A few dressed operators in place of all of T1 and T2: 10 electrons in 8 orbitals of the molecule CC12OC1S2

The molecule C₃H₄OS (SMILES CC12OC1S2, with its heavy atoms numbered from the left). Bond lengths in Å: C1–C2 1.47; C2–O 1.41; O–C4 1.42. We keep 10 electrons in 8 localized RHF/6-31G orbitals, and freeze the other 36. Filled in the mean field: 1 = σ(C2–O), 2 = σ(O–C4), 3 = σ(C1–C2), 4 = p(O), 5 = p(S). Empty: 6 = σ*(O–C4), 7 = σ*(C2–O), 8 = σ*(C1–C2).

H = Σ h_pq E_pq + ½ Σ (pq|rs)(E_pq E_rs − δ_qr E_ps), where E_pq = a_p†a_q + b_p†b_q, and a and b annihilate up and down electrons. Our bounds are for this finite model, defined by these rounded integrals, with h_pq = h_qp, (pq|rs) = (qp|rs) = (rs|pq) and all others zero. Repulsion integrals under 15 were replaced by their mean field. All energies are in millihartree.
h11 = −5116, h22 = −4863, h33 = −3801, h44 = −4647, h55 = −2644, h66 = −3703, h77 = −4025, h88 = −2725, h12 = −326, h13 = −89, h14 = 7, h15 = 37, h16 = −28, h17 = 387, h18 = −33, h23 = 49, h24 = 9, h25 = 9, h26 = −589, h27 = 31, h28 = 40, h34 = −31, h35 = −12, h37 = −154, h38 = 432, h45 = −29, h48 = −63, h56 = −140, h57 = 158, h67 = 28, h68 = 97, h78 = 94
(11|11) = 749, (11|22) = 542, (11|33) = 383, (11|44) = 614, (11|55) = 231, (11|66) = 493, (11|77) = 664, (11|88) = 374, (22|22) = 744, (22|33) = 264, (22|44) = 611, (22|55) = 232, (22|66) = 657, (22|77) = 494, (22|88) = 262, (33|33) = 707, (33|44) = 267, (33|55) = 214, (33|66) = 261, (33|77) = 442, (33|88) = 644, (44|44) = 774, (44|55) = 217, (44|66) = 540, (44|77) = 543, (44|88) = 264, (55|55) = 469, (55|66) = 241, (55|77) = 239, (55|88) = 208, (66|66) = 643, (66|77) = 457, (66|88) = 258, (77|77) = 654, (77|88) = 431, (88|88) = 641
(12|12) = 33, (14|14) = 43, (16|16) = 19, (17|17) = 181, (24|24) = 42, (26|26) = 180, (27|27) = 19, (37|37) = 28, (38|38) = 150, (46|46) = 22, (47|47) = 23, (67|67) = 15, (78|78) = 25
(11|12) = 34, (11|13) = 16, (11|16) = 28, (11|17) = −71, (11|26) = 125, (11|37) = 41, (11|38) = −86, (11|56) = 22, (11|57) = −29, (11|78) = −15, (22|12) = 33, (22|17) = −122, (22|18) = 19, (22|23) = −19, (22|26) = 73, (22|27) = −31, (22|28) = −26, (22|37) = 22, (22|38) = −45, (22|48) = 18, (22|56) = 32, (22|57) = −20, (22|68) = −17, (33|17) = 104, (33|18) = −18, (33|28) = 16, (33|37) = −19, (33|38) = −30, (33|57) = −16, (44|17) = −171, (44|18) = 16, (44|25) = 16, (44|26) = 173, (44|28) = −23, (44|37) = 31, (44|38) = −42, (44|48) = 27, (44|56) = 27, (44|57) = −24, (44|68) = −20, (55|17) = 16, (55|26) = −17, (55|38) = −27, (55|56) = −24, (55|57) = 21, (66|12) = 27, (66|17) = −98, (66|18) = 17, (66|23) = −16, (66|27) = −26, (66|28) = −20, (66|37) = 17, (66|38) = −44, (66|48) = 15, (66|56) = 30, (66|57) = −17, (77|12) = 30, (77|16) = 25, (77|26) = 101, (77|37) = 26, (77|38) = −107, (77|56) = 18, (77|57) = −27, (88|12) = 15, (88|17) = 99, (88|18) = −16, (88|28) = 17, (88|37) = −16, (88|57) = −15
(12|16) = 21, (12|27) = −20, (12|67) = −15, (13|17) = 15, (13|37) = 17, (14|47) = −26, (16|27) = −15, (17|26) = −81, (17|38) = −39, (17|67) = 16, (24|46) = 26, (26|67) = −16, (37|78) = −23

Can we bound the energy E of the lowest singlet to within 0.3 with a few well-chosen sums of cubic operators? The variational 2-RDM (two-electron reduced density matrix) lower bound, or bootstrap, is a semidefinite program. Its unknowns are the one- and two-body moments (expectation values), and it minimizes ⟨H⟩ under conditions that the true state meets. The moments that it finds, the minimizer, need not be those of any state. They can be taken real, and averaged over spin rotations. We start with the sum rules ⟨N⟩ = 10, ⟨E_pq N⟩ = 10⟨E_pq⟩ and ⟨S²⟩ = 0, and with ⟨O†O⟩ ≥ 0 for every O that removes two electrons (the P condition), adds two (Q) or moves one (G). The three-index conditions T1 and T2 are large, so we impose them only on a few chosen operators, such as eigenvectors of their matrices at the current minimizer. Each can give a separate inequality, or a row of a small matrix, which covers their combinations too. At each step we try further conditions, shortlist them by their results, and from that list keep the cheapest that meets the target, or else the cheapest that gains at least nine tenths as much as the best.

For orbital 1, say, α1 = a1†a1, β1 = b1†b1, α1′ = 1 − α1, n1 = E11, m1 = 2 − n1, S1 is its spin, and z1 projects on zero occupation. A configuration lists the number of electrons in each orbital. The upper bound comes from a trial state, here the lowest singlet eigenvector, at −24692.821. Its main configurations, with their weights rounded down, are 22222000 97.0%, 20222200 0.90%, 02222020 0.84%, 22022002 0.52%, 11222110 0.35%, 12122011 0.08%. Numbers are computed in floating point unless they are called proved. Proved bounds are rounded outwards. Unproved energies and gains can be off by 1 in their last digit, as we round them so that they add up. Working uses the printed numbers, an expectation value given without working uses the unrounded moments, and a 0 may be a small number rounded.

Step 1. P, Q and G give −24695.482, which leaves a gap of 2.661. We show a few of the moments, rounded, in units of 10⁻⁴. We mostly pick ones that differ a lot from the trial state's, or that a test below depends on.
moment | meaning | trial state | minimizer
m2m3 | holes in σ(O–C4) times holes in σ(C1–C2) | 3 | 129
m3n6 | holes in σ(C1–C2) times electrons in σ*(O–C4) | 3 | 141
m3n7 | holes in σ(C1–C2) times electrons in σ*(C2–O) | 18 | 136
m3n8 | holes in σ(C1–C2) times electrons in σ*(C1–C2) | 224 | 245
n6n8 | electrons in σ*(O–C4) times electrons in σ*(C1–C2) | 3 | 126
E62² | a pair from σ(O–C4) to σ*(O–C4) | −1909 | −1985
E71² | a pair from σ(C2–O) to σ*(C2–O) | −1843 | −1926
Against the trial state, the minimizer changes the terms of H that move no electrons by +4.13. Among the others, it saves most on moving a pair from σ(C2–O) to σ*(C2–O) (−1.50), then a pair from σ(O–C4) to σ*(O–C4) (−1.37), then two electrons from σ(C2–O) and σ(O–C4) to σ*(O–C4) and σ*(C2–O) (−0.87).
With K = n6 + n7 + n8 electrons excited, ⟨K(K − 1)⟩/⟨K⟩ would be 1 for double excitations alone. It is 1.03 in the trial state and 1.95 in the minimizer, whose excitations come in larger bunches.

Erdahl's T1 condition is ⟨O†O + OO†⟩ ≥ 0 for any sum O of products of three annihilators. The three-body terms cancel. T2 is like T1, but for products of a creator followed by two annihilators.
We count one eigenvector for each spin multiplet, and mark the quartets with a star. T1's lowest eigenvalues are −35, −31, −29, −25, −24, −22, −19, −18, −17, −16, −15, −14. T2's lowest eigenvalues are −69, −68, −67, −60, −51, −48, −44, −43, −42, −38, −37, −36.

To find the numbered tests, we scan thousands of simple three-index inequalities at the minimizer, and pick a few that it breaks, favouring short ones with a large estimated gain.

(1) This tests the spins and occupations of σ(C1–C2), σ*(C2–O) and σ*(C1–C2) with the T1 operators u = a3a7b8 and v = b3a7a8, writing (u,v) for ⟨u†v + vu†⟩.
(u,u) = ⟨α3α7β8 + α3′α7′β8′⟩ = ⟨½ m3 − ¼ m3n7 − ¼ m3n8 + ¼ n7n8 + ⅓ S3·S7 − ⅓ S3·S8 − ⅓ S7·S8⟩ = ½(130) − ¼(136) − ¼(245) + ¼(99) + ⅓(−1) − ⅓(−6) − ⅓(1) ≈ −4.2, which is already impossible
(v,v) = ⟨β3α7α8 + β3′α7′α8′⟩ = ⟨½ m3 − ¼ m3n7 − ¼ m3n8 + ¼ n7n8 − ⅓ S3·S7 − ⅓ S3·S8 + ⅓ S7·S8⟩ = ½(130) − ¼(136) − ¼(245) + ¼(99) − ⅓(−1) − ⅓(−6) + ⅓(1) ≈ −2.8, which is already impossible
(u,v) = ⟨−a3†b8†b3a8⟩ = ⟨⅔ S3·S8⟩ = ⅔(−6) = −4
For O = u + v, (O,O) = −4.2 + (−2.8) + 2(−4) = −15, which is impossible. The trial state gives 0.4.

T2′ extends T2 by letting each of its two squares add its own single annihilators, on any of the same orbitals, to O. Three sets in braces give the orbitals for each of O's three factors. Eigenvectors halfway to the trial state are taken at the mean of its moments and the minimizer's. Hastings's perturbative operators are [T, a_p] for empty p and [T†, a_p] for filled p, where T = ½ Σ (pi|qj) E_pi E_qj/(ε_i + ε_j − ε_p − ε_q), over filled i, j and empty p, q, has the double excitations of first-order perturbation theory, and ε is the diagonal of the Fock matrix.
A condition's cost is its number of Lagrange multipliers: one for an equation or inequality, and r(r + 1)/2 for each spin block with r rows, which makes 6304 for P, Q and G. Its gain is the rise in the bound when we add it and solve again.
To search for good orbitals for a type of condition, we estimate the gains of many choices, solve with up to three of the most promising, and list the best. Other candidates may just take the orbitals of a numbered test. In all we solve with 13 conditions, and list 12.
condition | cost | gain
lowest T1 eigenvector | 1 | 0.070
lowest T2 eigenvector | 1 | 0.135
(1) alone | 1 | 0.133
10 lowest T1 eigenvectors as separate inequalities | 10 | 0.219
10 lowest T2 eigenvectors as separate inequalities | 10 | 0.191
10 lowest T1 eigenvectors halfway to the trial state as one matrix | 46 | 0.558
10 lowest T1 eigenvectors as one matrix | 55 | 0.339
10 lowest T2 eigenvectors as one matrix | 55 | 0.247
20 lowest T2 eigenvectors as one matrix | 191 | 0.418
T1 on {3,7}{7,8}{1,2,3,7} | 238 | 0.446
T2′ on the perturbative operators | 276 | 0.121
T2′ on the commutators [H, a_p] | 300 | 0.000
We keep the 10 lowest T1 eigenvectors halfway to the trial state as one matrix, and the gap falls to 2.103.

Step 2.
moment | meaning | trial state | minimizer
m1m3 | holes in σ(C2–O) times holes in σ(C1–C2) | 12 | 49
m3n6 | holes in σ(C1–C2) times electrons in σ*(O–C4) | 3 | 139
m3n8 | holes in σ(C1–C2) times electrons in σ*(C1–C2) | 224 | 240
n6n8 | electrons in σ*(O–C4) times electrons in σ*(C1–C2) | 3 | 122
E62² | a pair from σ(O–C4) to σ*(O–C4) | −1909 | −1971
⟨K(K − 1)⟩/⟨K⟩ is 1.65, against 1.03 in the trial state.

T1's lowest eigenvalues are −21, −20, −16, −16, −14, −13*, −13*, −12, −10, −9.3, −8.8, −8.0. T2's lowest eigenvalues are −48, −45, −44, −42, −29, −27, −26, −25, −25, −23, −23, −22. The lowest eigenvector of T2 begins 0.44 b6†b6b2 + 0.41 a6†a6b2 + 0.36 a2†b2a2 + 0.22 a3†a3b2 − 0.21 b7†b6b1 + 0.21 b3†b3b2. These terms carry 63% of its weight, and on their own give ⟨O†O + OO†⟩ = 233, so the small terms are what makes it negative.

(2) This tests the amplitude for moving a pair from σ(C2–O) to σ(C1–C2) with the T2 operators u = a1†a3a8 and v = b3†b1a8.
(u,u) = ⟨α1′α3α8 + α1α3′α8′⟩ = ⟨½ m3 − ¼ m1m3 + ¼ m1n8 − ¼ m3n8 − ⅓ S1·S3 − ⅓ S1·S8 + ⅓ S3·S8⟩ = ½(127) − ¼(49) + ¼(32) − ¼(240) − ⅓(3) − ⅓(−4) + ⅓(−6) ≈ −2.4, which is already impossible
(v,v) = ⟨β1β3′α8 + β1′β3α8′⟩ = ⟨½ m1 − ¼ m1m3 − ¼ m1n8 + ¼ m3n8 − ⅓ S1·S3 − ⅓ S1·S8 + ⅓ S3·S8⟩ = ½(243) − ¼(49) − ¼(32) + ¼(240) − ⅓(3) − ⅓(−4) + ⅓(−6) ≈ 160
(u,v) = ⟨a3†b3†b1a1⟩ = ⟨½ E31²⟩ = ½(35) = 17.5
For O = 10u − v, (O,O) = 100(−2.4) + 160 − 20(17.5) = −430, which is impossible. The trial state gives 163.

We solve with 11 conditions, and list 10.
condition | cost | gain
lowest T2 eigenvector | 1 | 0.035
(2) with any coefficients | 3 | 0.052
10 lowest T1 eigenvectors as separate inequalities | 10 | 0.080
10 lowest T2 eigenvectors as separate inequalities | 10 | 0.128
10 lowest T1 eigenvectors as one matrix | 39 | 0.145
10 lowest T1 eigenvectors halfway to the trial state as one matrix | 39 | 0.306
10 lowest T2 eigenvectors as one matrix | 55 | 0.172
10 lowest T2 eigenvectors halfway to the trial state as one matrix | 55 | 0.387
10 lowest T1 eigenvectors in one matrix with those kept | 159 | 0.276
T2 on {6,7}†{1,2}{6,7} | 172 | 0.227
We keep the 10 lowest T2 eigenvectors halfway to the trial state as one matrix, and the gap falls to 1.716.

Step 3. The unit is now 10⁻⁵.
moment | meaning | trial state | minimizer
m1m3 | holes in σ(C2–O) times holes in σ(C1–C2) | 120 | 330
m3n6 | holes in σ(C1–C2) times electrons in σ*(O–C4) | 32 | 261
m3n7 | holes in σ(C1–C2) times electrons in σ*(C2–O) | 183 | 475
m3n8 | holes in σ(C1–C2) times electrons in σ*(C1–C2) | 2244 | 2408
E61E72 | electrons from σ(C2–O) to σ*(O–C4) and from σ(O–C4) to σ*(C2–O) | −1828 | −1269
⟨K(K − 1)⟩/⟨K⟩ is 1.26, against 1.03 in the trial state.

T1's lowest eigenvalues are −108, −89, −79, −71, −63, −55, −52, −45, −45, −44*, −36, −36*. T2's lowest eigenvalues are −164, −157, −150, −139, −130, −126, −124, −119, −116, −109, −105, −101. The lowest eigenvector of T2 begins 0.23 b2†b7b1 + 0.22 a6†a7b6 + 0.21 a7†b7a6 + 0.20 b7†b7b6 − 0.19 b8†b7b1. These terms carry 22% of its weight, and on their own give ⟨O†O + OO†⟩ = 107.

(3) This tests the amplitude for moving a pair from σ(C2–O) to σ(C1–C2) with the T2 operators u = b1†a3a8, v = b3†a3a8 and w = b3†a1a8.
(u,u) = ⟨β1′α3α8 + β1α3′α8′⟩ = ⟨½ m3 − ¼ m1m3 + ¼ m1n8 − ¼ m3n8 + ⅓ S1·S3 + ⅓ S1·S8 + ⅓ S3·S8⟩ = −5, which is already impossible
(v,v) = ⟨α3β3′α8 + α3′β3α8′⟩ = ⟨½ m3 − z3 + ⅔ S3·S8⟩ = −2, which is already impossible
(w,w) = ⟨α1β3′α8 + α1′β3α8′⟩ = ⟨½ m1 − ¼ m1m3 − ¼ m1n8 + ¼ m3n8 + ⅓ S1·S3 + ⅓ S1·S8 + ⅓ S3·S8⟩ = 1613
(u,v) = ⟨b3†b1α3′ − b3†b1α8⟩ = ⟨½ m3E31 − ⅓ E31n8 − ⅙ E81E38⟩ = −5
(u,w) = ⟨−a3†b3†b1a1⟩ = ⟨−½ E31²⟩ = −150
(v,w) = ⟨−a3†a1 + a3†a1β3′ + a3†a1α8⟩ = ⟨−½ E31 + ½ m3E31 + ⅙ E31n8 − ⅙ E81E38⟩ = −52
For O = 8u + 5v + w, (O,O) = 64(−5) + 25(−2) + 1613 + 80(−5) + 16(−150) + 10(−52) = −2077, which is impossible. The trial state gives 1155. Mixing in 2077/3232 ≈ 64% of the trial state would repair it, so alone it can close at most that much of the gap.

We solve with 12 conditions, and list 11.
condition | cost | gain
(3) alone | 1 | 0.019
10 lowest T1 eigenvectors as separate inequalities | 10 | 0.236
10 lowest T2 eigenvectors as separate inequalities | 10 | 0.281
20 lowest T1 eigenvectors as separate inequalities | 20 | 0.240
10 lowest T1 eigenvectors as one matrix | 46 | 0.285
10 lowest T2 eigenvectors halfway to the trial state as one matrix | 46 | 0.485
10 lowest T2 eigenvectors as one matrix | 55 | 0.375
10 lowest T1 eigenvectors in one matrix with those kept | 174 | 0.398
10 lowest T2 eigenvectors in one matrix with those kept | 210 | 0.467
T2 on {1,2,6}†{6}{1,2,6,7} | 276 | 0.096
T2′ on the commutators [H, a_p] | 300 | 0.000
We keep the 10 lowest T2 eigenvectors halfway to the trial state as one matrix, and the gap falls to 1.231.

Step 4. The unit is now 10⁻⁴.
moment | meaning | trial state | minimizer
m2n8 | holes in σ(O–C4) times electrons in σ*(C1–C2) | 4 | 32
m3n6 | holes in σ(C1–C2) times electrons in σ*(O–C4) | 3 | 32
m3n8 | holes in σ(C1–C2) times electrons in σ*(C1–C2) | 224 | 237
n6n8 | electrons in σ*(O–C4) times electrons in σ*(C1–C2) | 3 | 33
E71E62 | electrons from σ(C2–O) to σ*(C2–O) and from σ(O–C4) to σ*(O–C4) | 1116 | 1169
Against the trial state, the minimizer changes the terms of H that move no electrons by +2.23. Among the others, it saves most on moving two electrons from σ(C2–O) and σ(O–C4) to σ*(O–C4) and σ*(C2–O) (−0.91), then a pair from σ(O–C4) to σ*(O–C4) (−0.52), then two electrons from σ(C2–O) and σ(C1–C2) to σ*(C2–O) and σ*(C1–C2) (−0.39).
⟨K(K − 1)⟩/⟨K⟩ is 1.24, against 1.03 in the trial state.

T1's lowest eigenvalues are −8.0, −6.6, −5.9, −5.4, −4.2, −3.9, −3.7, −3.6*, −3.4*, −3.3, −2.5, −2.4. T2's lowest eigenvalues are −11, −11, −9.4, −9.2, −8.9, −8.6, −8.2, −7.9, −7.6, −7.5*, −7.3, −7.3*. The lowest eigenvector of T2 begins 0.22 a1†b8a3 − 0.21 a1†a6b2 + 0.19 a7†a8b7 + 0.19 a7†b7a6 + 0.19 a1†b6a2. These terms carry 20% of its weight, and on their own give ⟨O†O + OO†⟩ = 5.

(4) This tests the amplitude for moving an electron from σ(C2–O) to σ(O–C4) with the T1 operators u = a1a3a8 and v = a2a3a8.
(u,u) = ⟨α1α3α8 + α1′α3′α8′⟩ = ⟨½ n8 + ¼ m1m3 − ¼ m1n8 − ¼ m3n8 + ⅓ S1·S3 + ⅓ S1·S8 + ⅓ S3·S8⟩ = ½(125) + ¼(23) − ¼(24) − ¼(237) + ⅓(−1) + ⅓(−2) + ⅓(−7) ≈ −0.3, which is already impossible
(v,v) = ⟨α2α3α8 + α2′α3′α8′⟩ = ⟨½ n8 + ¼ m2m3 − ¼ m2n8 − ¼ m3n8 + ⅓ S2·S3 + ⅓ S2·S8 + ⅓ S3·S8⟩ = ½(125) + ¼(31) − ¼(32) − ¼(237) + ⅓(2) + ⅓(−2) + ⅓(−7) ≈ 0.7
(u,v) = ⟨−a2†a1α3′ + a2†a1α8⟩ = ⟨−⅙ E21m3 + ⅙ E21n8 − ⅙ E23E31 − ⅙ E81E28⟩ = −⅙(−3) + ⅙(0) − ⅙(0) − ⅙(−11) ≈ 2.3
For O = u − v, (O,O) = −0.3 + 0.7 − 2(2.3) = −4.2, which is impossible. The trial state gives 0.2.

We solve with 11 conditions, and list 10.
condition | cost | gain
(4) alone | 1 | 0.015
10 lowest T1 eigenvectors as separate inequalities | 10 | 0.080
10 lowest T2 eigenvectors as separate inequalities | 10 | 0.123
10 lowest T1 eigenvectors as one matrix | 39 | 0.135
10 lowest T1 eigenvectors halfway to the trial state as one matrix | 39 | 0.182
10 lowest T2 eigenvectors halfway to the trial state as one matrix | 39 | 0.213
10 lowest T2 eigenvectors as one matrix | 46 | 0.153
10 lowest T1 eigenvectors in one matrix with those kept | 159 | 0.177
T1 on {3,8}{1,3,7}{1,7,8} | 181 | 0.160
10 lowest T2 eigenvectors in one matrix with those kept | 409 | 0.278
We keep the 10 lowest T2 eigenvectors in one matrix with those kept, and the gap falls to 0.953.

Step 5. The unit is now 10⁻⁵.
moment | meaning | trial state | minimizer
m3m4 | holes in σ(C1–C2) times holes in p(O) | 2 | 119
m3n7 | holes in σ(C1–C2) times electrons in σ*(C2–O) | 183 | 340
m3n8 | holes in σ(C1–C2) times electrons in σ*(C1–C2) | 2244 | 2315
n6n8 | electrons in σ*(O–C4) times electrons in σ*(C1–C2) | 32 | 168
E71E62 | electrons from σ(C2–O) to σ*(C2–O) and from σ(O–C4) to σ*(O–C4) | 11157 | 11728

T1's lowest eigenvalues are −43, −39, −36, −31, −30, −27, −24, −22, −18*, −17, −16, −14. T2's lowest eigenvalues are −76, −70, −60, −55, −52, −50, −49, −48, −46, −46*, −44, −43. The lowest eigenvector of T2 begins 0.31 b4†b8b3 + 0.24 a7†a8b3 + 0.22 a8†b8a7 − 0.20 a1†a8b3 − 0.20 b1†b8b3. These terms carry 28% of its weight, and on their own give ⟨O†O + OO†⟩ = 4.

(5) This tests a diagonal element of T1 on σ(C1–C2), σ*(C2–O) and σ*(C1–C2), with u = a3a7a8.
(u,u) = ⟨α3α7α8 + α3′α7′α8′⟩ = ⟨½ m3 − ¼ m3n7 − ¼ m3n8 + ¼ n7n8 + ⅓ S3·S7 + ⅓ S3·S8 + ⅓ S7·S8⟩ = ½(1231) − ¼(340) − ¼(2315) + ¼(263) + ⅓(−12) + ⅓(−71) + ⅓(4) ≈ −8.8, which is impossible. The trial state gives 0.4.

We solve with 11 conditions, and list 10.
condition | cost | gain
(5) alone | 1 | 0.006
10 lowest T1 eigenvectors as separate inequalities | 10 | 0.074
10 lowest T2 eigenvectors as separate inequalities | 10 | 0.082
10 lowest T1 eigenvectors as one matrix | 46 | 0.105
10 lowest T1 eigenvectors halfway to the trial state as one matrix | 46 | 0.154
10 lowest T2 eigenvectors as one matrix | 46 | 0.097
20 lowest T2 eigenvectors as one matrix | 159 | 0.137
10 lowest T1 eigenvectors in one matrix with those kept | 174 | 0.129
T2 on {1,2,3}†{8}{1,3,4} | 216 | 0.012
10 lowest T2 eigenvectors in one matrix with those kept | 709 | 0.164
We keep the 10 lowest T1 eigenvectors halfway to the trial state as one matrix, and the gap falls to 0.799.

Step 6. The unit is now 10⁻⁴.
moment | meaning | trial state | minimizer
z4 | p(O) empty | 4 | 6
m3n7 | holes in σ(C1–C2) times electrons in σ*(C2–O) | 18 | 34
n7n8 | electrons in σ*(C2–O) times electrons in σ*(C1–C2) | 12 | 26
E34E86 | electrons from p(O) to σ(C1–C2) and from σ*(O–C4) to σ*(C1–C2) | 0 | 5
E71E62 | electrons from σ(C2–O) to σ*(C2–O) and from σ(O–C4) to σ*(O–C4) | 1116 | 1166

T1's lowest eigenvalues are −3.1, −2.7, −2.4, −2.2, −1.7, −1.7*, −1.4, −1.3, −1.0*, −1.0, −0.9, −0.8*. T2's lowest eigenvalues are −4.6, −4.4, −4.1, −3.7, −3.5, −3.4, −3.4, −3.2, −3.2, −3.1, −3.0, −3.0*. The lowest eigenvector of T2 begins 0.26 b4†b8b3 − 0.24 b6†b8b3 − 0.21 a3†b8a3 + 0.20 b2†b8b3 + 0.18 b1†b8b3. These terms carry 24% of its weight, and on their own give ⟨O†O + OO†⟩ = 437.

(6) This tests the amplitude for moving two electrons from p(O) and σ*(O–C4) to σ(C1–C2) and σ*(C1–C2) with the T2 operators u = b4†a4a6, v = b4†a2a4 and w = b4†a3a8.
(u,u) = ⟨α4β4′α6 + α4′β4α6′⟩ = ⟨½ m4 − z4 + ⅔ S4·S6⟩ = ½(12) − 6 + ⅔(0) = 0
(v,v) = ⟨α2α4β4′ + α2′α4′β4⟩ = ⟨½ m4 − z4 + ⅔ S2·S4⟩ = ½(12) − 6 + ⅔(0) = 0
(w,w) = ⟨α3β4′α8 + α3′β4α8′⟩ = ⟨½ m3 − ¼ m3m4 − ¼ m3n8 + ¼ m4n8 + ⅓ S3·S4 + ⅓ S3·S8 + ⅓ S4·S8⟩ = ½(123) − ¼(6) − ¼(229) + ¼(5) + ⅓(0) + ⅓(−7) + ⅓(−1) ≈ 1.3
(u,v) = ⟨a6†a2α4′ − a6†a2β4′⟩ = ⟨−⅙ E62m4 + ⅓ E64E42⟩ = −⅙(2) + ⅓(1) = 0
(u,w) = ⟨a3†a8†a6a4⟩ = ⟨⅙ E34E86 − ⅙ E84E36⟩ = ⅙(5) − ⅙(−3) ≈ 1.3
(v,w) = ⟨a3†a8†a4a2⟩ = ⟨⅙ E32E84 − ⅙ E82E34⟩ = ⅙(0) − ⅙(−2) ≈ 0.3
For O = 2u + v − w, (O,O) = 4(0) + 0 + 1.3 + 4(0) − 4(1.3) − 2(0.3) = −4.5, which is impossible. The trial state gives 1.9.

We solve with 11 conditions, and list 10.
condition | cost | gain
lowest T2 eigenvector | 1 | 0.035
(6) with any coefficients | 6 | 0.007
10 lowest T1 eigenvectors as separate inequalities | 10 | 0.057
10 lowest T2 eigenvectors as separate inequalities | 10 | 0.077
10 lowest T1 eigenvectors as one matrix | 39 | 0.073
10 lowest T2 eigenvectors as one matrix | 55 | 0.100
T2 on {4}†{4,8}{2,3,6} | 99 | 0.009
20 lowest T1 eigenvectors as one matrix | 135 | 0.094
10 lowest T1 eigenvectors in one matrix with those kept | 361 | 0.124
10 lowest T2 eigenvectors in one matrix with those kept | 744 | 0.152
We keep the 10 lowest T2 eigenvectors in one matrix with those kept, and the gap falls to 0.647.

We stop here, at our limit of six steps.

These six additions cost 1346, and fall short of the target. Leaving out each addition in turn would lose 0.000, 0.000, 0.000, 0.000, 0.149 and 0.152. For comparison, P, Q and G would leave 0.855 with all of T1 at a cost of 15792, or 0.052 with all of T2′ at a cost of 164856.

For the conditions that we kept, the Lagrange multipliers write H as a constant plus terms with nonnegative expectation values (a sum-of-squares certificate, too long to print). Rounding them and the trial state, checking in exact arithmetic and rounding the result outwards proves −24693.468 ≤ E ≤ −24692.820.
Evaluating the certificate in the trial state shows where the remaining gap is, rounded so as to add up: 0.020 in P, 0.062 in Q, 0.287 in G, 0.046 in step 5's addition and 0.232 in step 6's addition. The other conditions have under 0.001 each.